Exactly solvable pieces for the spin-5/2 Heisenberg model on the breathing kagome lattice, J = (1, 1/2)

Spins 5/2 sit on the infinite breathing kagome lattice. Its 2D cell has three sites (A1 to A3), and A2(1,−1) is A2 shifted by (1,−1) cells. Each cell's six bonds form two symmetry classes:
class 1, J₁ = 1: A1–A2, A1–A3, A2–A3 (making triangles)
class 2, J₂ = 1/2: A1–A2(1,−1), A1–A3(0,−1), A2–A3(−1,0) (making triangles)
H = Σ J Sᵢ·Sⱼ counts each bond once, with ħ = 1. Bound the ground-state energy per site, e.

Decimal bounds are rounded outwards (lower ones down, upper ones up). Gaps and percentages come from the printed numbers.

Let cₖ be the mean of ⟨S·S⟩ over class k. The classes have 1 and 1 bonds per site, so e = c₁ + (1/2)c₂. An operator inequality on a small piece, averaged over its symmetry copies, constrains c₁ and c₂ in any state. Minimizing e under such constraints gives a lower bound. A piece's sites are numbered as listed, and a sum of spins shares its letter with its quantum number.

Single bonds allow −35/4 ≤ c₁, c₂ ≤ 25/4, so e ≥ −105/8, with the optimum c = (−35/4, −35/4).

Stars.
(a) On the three-arm star {A1, A2, A3, A3(0,−1)}, K = S₂+S₃+S₄ and T = S₁+K give S₁·K = (1/2)T(T+1) − (1/2)K(K+1) − 35/8, with minimum −85/4 at (K, T) = (15/2, 5) (next −75/4 at (13/2, 4), then −65/4 at (11/2, 3)). Its bonds 1–2, 1–3 (class 1) and 1–4 (class 2) give 2c₁ + c₂ ≥ −85/4, which the last optimum's −105/4 violates.
By (a), e = (1/2)(2c₁ + c₂) ≥ −85/8, now at c = (−15/2, −25/4).

Simplices.
(b) On the triangle {A1, A3(0,−1), A2(1,−1)}, T = S₁+S₂+S₃ gives S₁·S₂ + S₁·S₃ + S₂·S₃ = (1/2)T(T+1) − 105/8, with minimum −51/4 at T = 1/2 (next −45/4 at 3/2, then −35/4 at 5/2). Its three bonds of class 2 give 3c₂ ≥ −51/4, which the last optimum's −75/4 violates.
(c) The triangle {A1, A2, A3} has the levels of (b). Its three bonds of class 1 give 3c₁ ≥ −51/4, which the last optimum's −45/2 violates.
By (b) and (c), e = (1/6)(3c₂) + (1/3)(3c₁) ≥ −17/8 − 17/4 = −51/8, now at c = (−17/4, −17/4).

Pieces with weighted inner bonds.
(d) On the bow tie {A1, A2, A3, A3(0,−1), A2(1,−1)}, K = S₂+S₃, L = S₄+S₅, M = K+L and T = S₁+M give 6S₁·M + 5S₄·S₅ + 5S₂·S₃ = 3T(T+1) − 3M(M+1) + (5/2)L(L+1) + (5/2)K(K+1) − 455/4, with minimum −265/2 at (K, L, M, T) = (2, 2, 4, 3/2), (2, 3, 5, 5/2) and (3, 3, 6, 7/2) (next −255/2), up to swapping like groups of sites. Its bonds 1–2, 1–3, 2–3 (class 1) and 1–4, 1–5, 4–5 (class 2), counted with their weights, give 17c₁ + 17c₂ ≥ −265/2, which the last optimum's −289/2 violates.
By (c) and (d), e = (1/6)(3c₁) + (1/34)(17c₁ + 17c₂) ≥ −17/8 − 265/68 = −819/136, now at c = (−17/4, −241/68).

Trial states give upper bounds.
Point the spins in a plane, with A1 at 0°, A2 at 120°, A3 at 240° in every cell. Then c₁ = (25/4)cos 120° and c₂ = (25/4)cos 120°, so e ≤ −75/16 = −4.6875.
Or isolate the triangle {A1, A2, A3}, repeated in every cell. Rotation-averaged ground states make all other bonds vanish. On {A1, A2, A3}, the levels are those of (b). So e ≤ (−51/4)/3 = −17/4 = −4.25.

Each row keeps the pieces above it, except in the last column. Gaps run from the exact fractions above to the −75/16 of the coplanar state, relative to its magnitude.
pieces added | inequalities kept for these pieces (the strongest for each left side) | e ≥ | gap | e ≥ from these and single bonds
single bonds | 4 | −13.1250 | 180% | −13.1250
stars | 5 | −10.6250 | 127% | −10.6250
simplices | 2 | −6.3750 | 36% | −6.3750
pieces with weighted inner bonds | 80 | −6.0221 | 28% | −6.1293
The last column also rests on:
  21c₁ ≥ −375/4, from weights 8 (1–2, 1–3) and 5 (2–3) on the triangle {A1, A2, A3}
  for pieces with weighted inner bonds, e = (1/42)(21c₁) + (1/34)(17c₁ + 17c₂) ≥ −125/56 − 265/68 = −5835/952
Of the inequalities kept in all rows together, 82 aren't printed above, as no bound in the table needs them.

So −6.0221 ≤ e ≤ −4.6875. The coplanar state, with c = (−25/8, −25/8), leaves slack 27/8 in (c) and 105/4 in (d). Multiplied by 1/6 and 1/34, that is 42% and 58% of the gap of 363/272. With e ≤ −75/16, single bonds and the lettered inequalities force −4.250 ≤ c₁ ≤ −2.562; −4.250 ≤ c₂ ≤ −0.875.

Varying J₂ alone needs no new inequality. The bound is then a broken line:
J₂ | optimal c | e ≥
0 to 1 | (−17/4, −241/68) | −17/4 − (241/68)J₂
1 to 2 | (−241/68, −17/4) | −241/68 − (17/4)J₂